A two-dimensional exciton on an ionized acceptor in a cavity of radius 2.5: a lower bound from the local energy, built term by term

Particles 1 and 2 move in the xy plane with masses 1 and 2 and charges −1 and 1, around a fixed particle 3 of charge −1. The distances of 1 and 2 from 3 are a and b, and from each other u. Throughout, ∇² stands for Σ∇ᵢ²/mᵢ and ∇f·∇g for Σ∇ᵢf·∇ᵢg/mᵢ, summed over the moving particles. A hard wall confines them to a ≤ 2.5 and b ≤ 2.5. E is the ground-state energy. In units with ħ = 1, in which the Coulomb energy of unit charges at unit distance is 1,
  H = −∇²/2 + V, with V = 1/a − 1/b − 1/u.
A large variational calculation gives E ≈ −3.6016 (computed). The task is to prove a lower bound without a basis set.

The configurations are |a − b| ≤ u ≤ a + b, with a ≤ 2.5 and b ≤ 2.5. The cosines of the triangle's angles at 1, 2 and 3 are c₁ = (a² + u² − b²)/(2au), c₂ = (b² + u² − a²)/(2bu) and c = (a² + b² − u²)/(2ab). The lowest state is unique and has no nodes, so it is a function of a, b and u. With Δ = ∇²,
  |∇a|² = 1, |∇b|² = 1/2, |∇u|² = 3/2, ∇a·∇b = 0, ∇a·∇u = c₁, ∇b·∇u = c₂/2, Δa = 1/a, Δb = 1/(2b), Δu = 3/(2u).

The local energy of φ = exp(−S) is
  W = Hφ/φ = V + ΔS/2 − |∇S|²/2.
For any state ψ of this form, integration by parts gives ⟨ψ|H − W|ψ⟩ = ∫|∇ψ − ψ∇φ/φ|²/2 ≥ 0, so E ≥ inf W (Barta's inequality). Here S must be finite inside the region. It may have cusps, but no kink across a surface, which would add a delta function to W. W is concave in the coefficients of S, so optimizing them is a convex problem with one constraint for each configuration, and only a few constraints are active. Adding a multiple of f to S changes W at the rate Δf/2 − ∇S·∇f. It can raise the best bound by at most its coefficient times the sum of these rates, weighted by the active constraints' Lagrange multipliers. Limits are for ε → 0⁺. Where W diverges, the constraint is that its leading coefficient is not negative, and the rates are those of that coefficient. The rates use the printed coefficients. Multipliers and optimized values are only computed. The multipliers add up to 1, apart from those where W diverges, and negligible ones are left out. “Proved” means that W ≥ the bound, with its denominators cleared, was verified rigorously for all configurations by Bernstein subdivision. Proved bounds are rounded down, and the gaps and their percentages come from the bounds and E as printed.

Start with S = αa + βb + γu + δ ln(6.25 − a²) + η ln(6.25 − b²), for which
  W = (α + 2)/(2a) + (β − 4)/(4b) + (3γ − 4)/(4u) − 3γ²/4 − 2δ/(6.25 − a²) − 2δa²/(6.25 − a²)² − η/(6.25 − b²) − ηb²/(6.25 − b²)² − (α − 2δa/(6.25 − a²))²/2 − (β − 2ηb/(6.25 − b²))²/4 − γc₁(α − 2δa/(6.25 − a²)) − γc₂(β − 2ηb/(6.25 − b²))/2.
With η = 0, δ = −0.6, γ = 1.34, β = 4 and α = −0.4, E ≥ −7.3 is proved, which leaves a gap of 3.7 to the computed E.
At the optimum, the active constraints are:
  (1) a = 1.9, b = 2, u = 3.9 (in line on opposite sides of 3): multiplier 0.55
  (2) a = 1.1, b = 2.1, u = 1 (in line on the same side of 3): multiplier 0.45
  (3) a = 1.5 − ε, b = 2.5 − ε, u = 1 (particle 2 at the wall, in line on the same side of 3): ε²W → −η²/4 − η/4, multiplier 16
  (4) a = 1 + ε, b = ε, u = 1 (particle 2 at 3, in line on the same side of 3): εW → β/4 − 1, multiplier 10
  (5) a = 1, b = 1, u = ε (particles 1 and 2 together): εW → 3γ/4 − 1, multiplier 5.2
Constraint (1) lies on b = a + ℓ, u = 2a + ℓ for some ℓ, where
  W = (α + 2)/(2a) − 8δ/(25 − 4a²) − 32δa²/(25 − 4a²)² + (3γ − 4)/(4(2a + ℓ)) − 4η/((5 + 2a + 2ℓ)(5 − 2a − 2ℓ)) − 16η(a + ℓ)²/((5 + 2a + 2ℓ)²(5 − 2a − 2ℓ)²) + (β − 4)/(4(a + ℓ)) − (α + γ − 8δa/(25 − 4a²))²/2 − (β + γ − 8η(a + ℓ)/((5 + 2a + 2ℓ)(5 − 2a − 2ℓ)))²/4.

Each new term comes from a scan of simple ones, with constants sized from the variational wave function. Every candidate in turn is added, with all the coefficients roughly optimized, and one is picked by how much of the gap it closes, with a penalty for a long Δf. The other candidates shown are sampled afterwards, favouring those that gain, but leaving out any that beat it or nearly tie. Pairs of the candidates shown are tried too, though some may be skipped. A pair is kept only if it looks clearly better than those tried that include the term picked and have no tiny coefficient. The search also tries dropping a term that it added earlier, or changing any constant in it. These tries are reported only when they are adopted.

Round 1. About 190 candidates are tried for a term ζf, including these:
  f = ln(0.5 + a²), Δf = 8/(1 + 2a²)².
  f = ln(5 + b² + u²), Δf = 2(20 + a² + 2b²)/(5 + b² + u²)².
  f = u²/(a + b), Δf = 6/(a + b) − u²/(a(a + b)²) − u²/(2b(a + b)²) − 2u(2c₁ + c₂)/(a + b)² + 3u²/(a + b)³.
  f = bu/(0.5 + b + u)², Δf = 3b/(2u(0.5 + b + u)²) + u/(2b(0.5 + b + u)²) + c₂/(0.5 + b + u)² − b(9 + 2c₂)/(0.5 + b + u)³ − u(3 + 2c₂)/(0.5 + b + u)³ + 6bu(2 + c₂)/(0.5 + b + u)⁴.
With all the coefficients optimized again:
  f | rates at (1), (2), (3), (4), (5) | weighted sum | best ζ | bound
  ln(0.5 + a²) | −1.61, 2.24, 0, 0, 0 | 0.12 | 0.84 | −7.1
  ln(5 + b² + u²) | −1.8, −1.6, 0, 0, 0 | −1.7 | −4.2 | −5.2
  u²/(a + b) | −4.5, −1.5, 0, −0.25, 0 | −5.7 | −0.58 | −5.7
  bu/(0.5 + b + u)² | −0.051, −0.28, 0, 0.11, 0.33 | 2.7 | no gain (meaning under about 1% of what is left to gain)
Keep ln(5 + b² + u²), so that S = αa + βb + γu + δ ln(6.25 − a²) + η ln(6.25 − b²) + ζ ln(5 + b² + u²).
With ζ = −4.2, η = −0.3, δ = −0.7, γ = 1.4, β = 4.3 and α = 0.6, E ≥ −5.26 is proved, which leaves a gap of 1.7.
At the optimum, the active constraints are:
  (1) a = 0.49, b = 0.09, u = 0.58 (in line on opposite sides of 3): multiplier 0.72
  (2) a = 0.6, b = 0.67, u = 0.07 (in line on the same side of 3): multiplier 0.18
  (3) a = 1.54, b = 0.19, u = 1.35 (in line on the same side of 3): multiplier 0.08
  (4) a = 2.3, b = 2.14, u = 0.16 (in line on the same side of 3): multiplier 0.02

Round 2. About 190 candidates are tried for a term κf, including these:
  f = ln(1 − a + b + u), Δf = −1/(a(1 − a + b + u)) + 1/(2b(1 − a + b + u)) + 3/(2u(1 − a + b + u)) − (3 − 2c₁ + c₂)/(1 − a + b + u)².
  f = (b − u)²/(1 + b + u)², Δf = (b − u)/(b(1 + b + u)²) − 3(b − u)/(u(1 + b + u)²) + 2(2 − c₂)/(1 + b + u)² − (b − u)²/(b(1 + b + u)³) − 3(b − u)²/(u(1 + b + u)³) + 8(b − u)/(1 + b + u)³ + 6(2 + c₂)(b − u)²/(1 + b + u)⁴.
  f = bu/(5 + a + b + u), Δf = 3b/(2u(5 + a + b + u)) + u/(2b(5 + a + b + u)) + c₂/(5 + a + b + u) − bu/(a(5 + a + b + u)²) − b(9 + 4c₁ + 2c₂)/(2(5 + a + b + u)²) − u(3 + 2c₂)/(2(5 + a + b + u)²) + 2bu(3 + 2c₁ + c₂)/(5 + a + b + u)³.
  f = (a² − b²)/(3 + u), Δf = 2/(3 + u) − 3(a² − b²)/(2u(3 + u)²) − 4ac₁/(3 + u)² + 2bc₂/(3 + u)² + 3(a² − b²)/(3 + u)³.
  f = bu/(b + u), Δf = −(2a²bu − 3b⁴ + b³u − bu³ − u⁴)/(2bu(b + u)³).
  f = bu/(a + b + u), Δf = −(a⁴ − 2a²b² + 2a²bu − 2a²u² − 3ab³ − au³ − 2b⁴ + 4b³u)/(2abu(a + b + u)²).
  f = u³, Δf = 27u/2.
With all the coefficients optimized again:
  f | rates at (1), (2), (3), (4) | weighted sum | best κ | bound
  ln(1 − a + b + u) | −2.1, 1.7, 1.5, 4.6 | −0.99 | −0.70 | −4.92
  (b − u)²/(1 + b + u)² | −0.54, −3.5, 1.1, 0.21 | −0.93 | −0.83 | −4.97
  bu/(5 + a + b + u) | 0.072, 0.86, −0.17, 0.0074 | 0.19 | 1.8 | −5.08
  (a² − b²)/(3 + u) | 0.046, 1.8, −0.57, −6.6 | 0.18 | 0.71 | −5.17
  bu/(b + u) | −0.13, 4.9, −0.96, −0.22 | 0.71 | 0.83 | −4.72
  bu/(a + b + u) | 0.13, 3.6, −0.44, −0.033 | 0.71 | 1.3 | −4.43
  u³ | 0.35, 0.43, 16, 0.75 | 1.6 | no gain
Keep bu/(a + b + u), so that S = αa + βb + γu + δ ln(6.25 − a²) + η ln(6.25 − b²) + ζ ln(5 + b² + u²) + κbu/(a + b + u).
With κ = 1.3, ζ = −2, η = −0.1, δ = −0.7, γ = 0.77, β = 3.63 and α = 0.45, E ≥ −4.47 is proved, which leaves a gap of 0.87.
At the optimum, the active constraints are:
  (1) a = 0.66, b = 0.12, u = 0.73 (122° apart as seen from 3): multiplier 0.91
  (2) a = 1.38, b = 0.15, u = 1.23 (in line on the same side of 3): multiplier 0.05
  (3) a = 2.28, b = 2.12, u = 0.16 (in line on the same side of 3): multiplier 0.02
  (4) a = 2, b = 2.3, u = 4 (137° apart as seen from 3): multiplier 0.02
  (5) a = 1.35ε, b = ε, u = 0.35ε (both at 3, in line on the same side of 3): the coefficient of 1/ε in W, multiplier 0.5

Round 3. About 190 candidates are tried for a term νf, including these:
  f = (u − a)/(0.5 + a + u), Δf = −1/(a(0.5 + a + u)) + 3/(2u(0.5 + a + u)) − (u − a)/(a(0.5 + a + u)²) − 3(u − a)/(2u(0.5 + a + u)²) − 1/(0.5 + a + u)² + (5 + 4c₁)(u − a)/(0.5 + a + u)³.
  f = ln(5 + a + b), Δf = 1/(a(5 + a + b)) + 1/(2b(5 + a + b)) − 3/(2(5 + a + b)²).
  f = ln(1 + a² + b² + u²), Δf = 6(2 + a² + 2b²)/(1 + a² + b² + u²)².
  f = a²/(b + u), Δf = 4/(b + u) − a²/(2b(b + u)²) − 3a²/(2u(b + u)²) − 4ac₁/(b + u)² + 2a²(2 + c₂)/(b + u)³.
  f = a/(1 + b + u), Δf = 1/(a(1 + b + u)) − a/(2b(1 + b + u)²) − 3a/(2u(1 + b + u)²) − 2c₁/(1 + b + u)² + 2a(2 + c₂)/(1 + b + u)³.
  f = ln(0.1 + (u − a)²), Δf = −2(u − a)/(a(0.1 + (u − a)²)) + 3(u − a)/(u(0.1 + (u − a)²)) + (5 − 4c₁)/(0.1 + (u − a)²) + 2(4c₁ − 5)(u − a)²/(0.1 + (u − a)²)².
With all the coefficients optimized again:
  f | rates at (1), (2), (3), (4), (5) | weighted sum | best ν | bound
  (u − a)/(0.5 + a + u) | −0.70, 0.67, 0.46, −0.056, 3.5 | 1.2 | 0.53 | −4.17
  ln(5 + a + b) | −0.0518, −0.157, −0.569, −0.412, 0.124 | −0.013 | no gain
  ln(1 + a² + b² + u²) | −0.65, 0.50, −2.1, −1.8, 0 | −0.64 | −0.20 | −4.36
  a²/(b + u) | 1.9, −2.5, −9.1, −0.31, −1.7 | 0.57 | 0.17 | −4.39
  a/(1 + b + u) | 0.20, −0.64, −1.4, 0.00035, 0.37 | 0.31 | 0.48 | −4.37
  ln(0.1 + (u − a)²) | 2.9, −3.0, −5.0, −2.2, 0 | 2.3 | no gain
Keep (u − a)/(0.5 + a + u), so that S = αa + βb + γu + δ ln(6.25 − a²) + η ln(6.25 − b²) + ζ ln(5 + b² + u²) + κbu/(a + b + u) + ν(u − a)/(0.5 + a + u).
With ν = 0.5, κ = 1.9, ζ = −0.6, η = 0, δ = −0.5, γ = 0.15, β = 3.18 and α = 0.67, E ≥ −4.18 is proved, which leaves a gap of 0.58.
At the optimum, the active constraints are:
  (1) a = 0.81, b = 0.11, u = 0.86 (114° apart as seen from 3): multiplier 0.6
  (2) a = 0.81, b = 0.96, u = 0.29 (16° apart as seen from 3): multiplier 0.25
  (3) a = 1.47, b = 0.11, u = 1.36 (in line on the same side of 3): multiplier 0.06
  (4) a = 2.18, b = 2.04, u = 0.14 (in line on the same side of 3): multiplier 0.05
  (5) a = 0.1, b = 0.03, u = 0.07 (in line on the same side of 3): multiplier 0.04
  (6) a = 1.5 − ε, b = 2.5 − ε, u = 1 (particle 2 at the wall, in line on the same side of 3): ε²W → −η²/4 − η/4, multiplier 0.25

Round 4. About 180 candidates are tried for a term τf, including these:
  f = 1/(5 + a + b), Δf = −1/(a(5 + a + b)²) − 1/(2b(5 + a + b)²) + 3/(5 + a + b)³.
  f = (u − a)³/(0.3 + b)², Δf = −3(u − a)²/(a(0.3 + b)²) + 9(u − a)²/(2u(0.3 + b)²) + 3(5 − 4c₁)(u − a)/(0.3 + b)² − (u − a)³/(b(0.3 + b)³) − 6c₂(u − a)²/(0.3 + b)³ + 3(u − a)³/(0.3 + b)⁴.
  f = b³, Δf = 9b/2.
  f = ln(0.1 + (u − a)²).
With all the coefficients optimized again:
  f | rates at (1), (2), (3), (4), (5), (6) | weighted sum | best τ | bound
  1/(5 + a + b) | 0.0061, 0.028, 0.012, 0.047, −0.41, 0 | −0.0027 | −7.0 | −4.16
  (u − a)³/(0.3 + b)² | 0.37, −4.2, −0.046, 13, −0.16, 0 | −0.19 | no gain
  b³ | 0.17, −3.3, 0.18, −5.7, 0.064, 0 | −0.99 | −0.26 | −4.09
  ln(0.1 + (u − a)²) | 3.9, −2.0, −0.75, −5.8, 0.68, 0 | 1.5 | no gain
Keep b³, so that S = αa + βb + γu + δ ln(6.25 − a²) + η ln(6.25 − b²) + ζ ln(5 + b² + u²) + κbu/(a + b + u) + ν(u − a)/(0.5 + a + u) + τb³.
With τ = −0.26, ν = 0.6, κ = 1.9, ζ = −0.4, η = −1, δ = −0.6, γ = 0.06, β = 3.13 and α = 0.71, E ≥ −4.11 is proved, which leaves a gap of 0.51.
At the optimum, the active constraints are:
  (1) a = 0.83, b = 0.11, u = 0.91 (134° apart as seen from 3): multiplier 0.51
  (2) a = 0.59, b = 0.6, u = 0.26 (25° apart as seen from 3): multiplier 0.39
  (3) a = 2.09, b = 1.94, u = 0.15 (in line on the same side of 3): multiplier 0.05
  (4) a = 1.58, b = 0.12, u = 1.46 (in line on the same side of 3): multiplier 0.04
  (5) a = 0.0339, b = 0.0079, u = 0.026 (in line on the same side of 3): multiplier 0.01
  (6) a = 1.5 − ε, b = 2.5 − ε, u = 1 (particle 2 at the wall, in line on the same side of 3): ε²W → −η²/4 − η/4, multiplier 0.073

Round 5. About 180 candidates are tried for a term ξf, including these:
  f = bu/(5 + b + u)², Δf = 3b/(2u(5 + b + u)²) + u/(2b(5 + b + u)²) + c₂/(5 + b + u)² − b(9 + 2c₂)/(5 + b + u)³ − u(3 + 2c₂)/(5 + b + u)³ + 6bu(2 + c₂)/(5 + b + u)⁴.
  f = ab/(1 + a + b + u), Δf = a/(2b(1 + a + b + u)) + b/(a(1 + a + b + u)) − a(3 + 2c₂)/(2(1 + a + b + u)²) − 3ab/(2u(1 + a + b + u)²) − b(3 + 2c₁)/(1 + a + b + u)² + 2ab(3 + 2c₁ + c₂)/(1 + a + b + u)³.
  f = ab/(2 + a + b + u), Δf = a/(2b(2 + a + b + u)) + b/(a(2 + a + b + u)) − a(3 + 2c₂)/(2(2 + a + b + u)²) − 3ab/(2u(2 + a + b + u)²) − b(3 + 2c₁)/(2 + a + b + u)² + 2ab(3 + 2c₁ + c₂)/(2 + a + b + u)³.
  f = b(u − a)/(5 + a + u).
  f = bu/(1 + b + u)², Δf = 3b/(2u(1 + b + u)²) + u/(2b(1 + b + u)²) + c₂/(1 + b + u)² − b(9 + 2c₂)/(1 + b + u)³ − u(3 + 2c₂)/(1 + b + u)³ + 6bu(2 + c₂)/(1 + b + u)⁴.
With all the coefficients optimized again:
  f | rates at (1), (2), (3), (4), (5), (6) | weighted sum | best ξ | bound
  bu/(5 + b + u)² | 0.0025, −0.0053, 0.052, −0.0054, 0.020, 0 | 0.0018 | no gain
  ab/(1 + a + b + u) | −0.034, −0.32, −1.0, 0.021, 1.0, 0 | −0.18 | −0.40 | −4.06
  ab/(2 + a + b + u) | −0.014, −0.22, −0.87, 0.017, 0.54, 0 | −0.13 | −0.43 | −4.07
  b(u − a)/(5 + a + u) | 0.033, 0.12, 1.1, −0.034, −0.12, 0 | 0.12 | 1.3 | −4.02
  bu/(1 + b + u)² | −0.073, −0.19, 0.18, −0.052, 0.45, 0 | −0.10 | −2.0 | −4.00
Keep bu/(1 + b + u)², so that S = αa + βb + γu + δ ln(6.25 − a²) + η ln(6.25 − b²) + ζ ln(5 + b² + u²) + κbu/(a + b + u) + ν(u − a)/(0.5 + a + u) + τb³ + ξbu/(1 + b + u)².
With ξ = −2, τ = −0.26, ν = 0.4, κ = 2.4, ζ = −0.9, η = −1, δ = −0.76, γ = 0.3, β = 3.31 and α = 0.5, E ≥ −4.02 is proved, which leaves a gap of 0.42.

So far, S = 0.5a + 3.31b + 0.3u − 0.76 ln(6.25 − a²) − ln(6.25 − b²) − 0.9 ln(5 + b² + u²) + 2.4bu/(a + b + u) + 0.4(u − a)/(0.5 + a + u) − 0.26b³ − 2bu/(1 + b + u)²
gives E ≥ −4.02. The gap is 11% of the first one. Optimized, all the terms give −4.00, and leaving out one that was added earlier would give:
  without ln(5 + b² + u²): −4.09
  without bu/(a + b + u): −4.83
  without (u − a)/(0.5 + a + u): −4.19
  without b³: −4.11

The search went further. Those steps are left out, as each gained little or was not proved, but they did lead to a better bound. The best one proved is E ≥ −3.97, which leaves a gap of 0.37, and comes from
  S = 0.52a + 3.2b + 0.104u − 0.76 ln(6.25 − a²) − 0.99 ln(6.25 − b²) − 0.64 ln(5 + b² + u²) + 2.66bu/(a + b + u) + 0.64(u − a)/(0.5 + a + u) − 0.2b³ − 2bu/(1 + b + u)² + 0.2(u − a)²/(0.5 + a + u)³.